Certifying the spin gap of the anion of benzimidazole in the Pariser–Parr–Pople model

The neutral parent is C₇H₆N₂, with the SMILES c1ccc2[nH]cnc2c1. Its nine heavy atoms, numbered in that order, have one π orbital each, and the 10 bonds are 1–2–…–9, 1–9 and 4–8. The Hamiltonian is H = −t Σ hᵢⱼ + Σ εᵢnᵢ + U Σ nᵢ↑nᵢ↓ + Σ Vᵢⱼ(nᵢ − zᵢ)(nⱼ − zⱼ), where hᵢⱼ = Σσ (c†ᵢσ cⱼσ + h.c.) hops along a bond. Here t = 2.4 eV and U = 8 eV. The site energy εᵢ is −8 eV on nitrogen 5, −2 eV on nitrogen 7, and 0 elsewhere. The core charge zᵢ is 2 on atom 5, and 1 elsewhere. The geometry is idealized as flat, with bonds of 1.4 Å and regular rings. The last sum has each pair of atoms once. At r Å apart, Vᵢⱼ is the screened form U/(2√(1 + 0.6117r²)) rounded to 0.01 eV, which at the shortest distances gives 2.70 eV at 1.40 Å, 1.97 eV at 2.265 Å and 1.87 eV at 2.42 Å.

For 11 π electrons in this finite lattice model, E(S) is the lowest energy with total spin S. Which spin lies lowest, and by how much?

Bounds are rounded outwards (lower ones down, upper ones up). Gaps and percentages come from the rounded numbers.

The Hückel levels are −9.428, −5.074, −3.934, −2.205, −1.846, 1.765, 2.622, 3.045 and 5.055 eV, so 11 free electrons leave an open shell, with one in the orbital at 1.765 eV. Atom by atom, the frontier orbital is (0.09, 0.31, −0.32, −0.08, 0.19, −0.69, 0.32, 0.19, −0.38) at 1.765 eV.

S | multiplets | free electrons | E(S) ≤ (numerical eigenvector)
1/2 | 6,048 | −43.21 | −21.297
3/2 | 3,780 | −38.74 | −17.963
5/2 | 720 | −33.49 | −14.521
7/2 | 36 | −24.50 | −8.829

The trial states suggest Δ = E(3/2) − E(1/2) ≈ 3.334 eV, but a positive lower bound on Δ needs a lower bound on E(3/2) above −21.297 eV. We minimize ⟨H⟩ over moments for which ⟨A†B⟩ is a positive semidefinite matrix, and verify the dual solution in interval arithmetic. The sector enters as ⟨A†Z⟩ = 0 for Z = Σnᵢ − 11 and the total Sᶻ − S and S⁺, which annihilate a multiplet's top state. Rung 0 draws A and B from 1, cᵢσ, nᵢ, nᵢ↑nᵢ↓, cᵢ↑cᵢ↓ and the spins Sᵢ, and each later rung adds a family, all together with adjoints, spin-rotated images and i ↔ j.

rung | added | moments | seconds | E(1/2) ≥ | E(3/2) ≥ | Δ ≥ | Δ ≤
0 | – | 495 and 495 | 0.7 | −28.082 | −23.532 | −2.235 | 10.119
1 | nᵢ↓cᵢ↑ on the 9 atoms | 711 and 711 | 1.0 | −23.525 | −20.613 | 0.684 | 5.562
2 | c†ᵢσ cⱼσ′ and cᵢσ cⱼσ′ on the 10 bonds | 2091 and 2091 | 16 | −22.454 | −19.550 | 1.747 | 4.491
3 | Sᶻᵢcⱼ↑ + S⁻ᵢcⱼ↓ on the 10 bonds | 2907 and 2907 | 33 | −22.078 | −19.146 | 2.151 | 4.115
4 | nᵢcⱼ↑ on the 10 bonds | 4287 and 4287 | 83 | −21.876 | −18.910 | 2.387 | 3.913

Rung 1 is the first to prove Δ > 0, and the last bracket is 46% as wide as the expected gap. For the other spins, rung 0 without the condition on S⁺ gives E(S) ≥ −18.364 eV for all S ≥ 5/2. So the ground state is a doublet, and these bounds put every other spin at least 2.387 eV higher. The differences of each rung's two lower bounds, 2.912, 2.904, 2.932 and 2.966 eV from rung 1 on, are only estimates. At rung 2, a rotation-invariant mixture with only ⟨S²⟩ ≥ 15/4 has 889 moments and gives E(3/2) ≥ −22.477 eV, a loss of 2.927 eV. Keeping Sᶻ = 3/2 but dropping the condition on S⁺ gives −19.557 eV, a loss of 0.007 eV.

Some uncertified moments at rung 4, beside the trial states', are:

moment | S = 1/2, optimum | S = 1/2, trial | S = 3/2, optimum | S = 3/2, trial
⟨Sᶻ₁⟩ | 0.016 | −0.020 | 0.177 | 0.137
⟨Sᶻ₂⟩ | 0.059 | 0.062 | 0.172 | 0.126
⟨Sᶻ₃⟩ | 0.074 | 0.090 | 0.182 | 0.240
⟨Sᶻ₄⟩ | 0.015 | −0.024 | 0.158 | 0.119
⟨Sᶻ₅⟩ | 0.022 | 0.021 | 0.067 | 0.075
⟨Sᶻ₆⟩ | 0.175 | 0.224 | 0.302 | 0.336
⟨Sᶻ₇⟩ | 0.022 | 0.015 | 0.136 | 0.132
⟨Sᶻ₈⟩ | 0.018 | 0.008 | 0.085 | 0.045
⟨h₁₂⟩ | 1.212 | 1.278 | 0.967 | 1.152
⟨h₁₉⟩ | 1.177 | 1.202 | 0.868 | 0.702
⟨h₂₃⟩ | 1.087 | 1.043 | 0.942 | 0.839
⟨h₃₄⟩ | 1.139 | 1.186 | 0.925 | 0.846
⟨h₄₅⟩ | 0.720 | 0.744 | 0.610 | 0.594
⟨h₄₈⟩ | 1.015 | 1.058 | 0.841 | 1.060
⟨h₅₆⟩ | 0.730 | 0.694 | 0.635 | 0.534
⟨h₆₇⟩ | 1.111 | 1.080 | 0.748 | 0.729
electrons per orbital at −1.846 | 1.902 | 1.934 | 1.394 | 1.547
electrons per orbital at 1.765 | 0.885 | 0.994 | 0.973 | 1.002
electrons per orbital at 2.622 | 0.220 | 0.103 | 0.691 | 0.624
electrons per orbital at 3.045 | 0.123 | 0.085 | 0.390 | 0.446
electrons per orbital at 5.055 | 0.045 | 0.050 | 0.074 | 0.084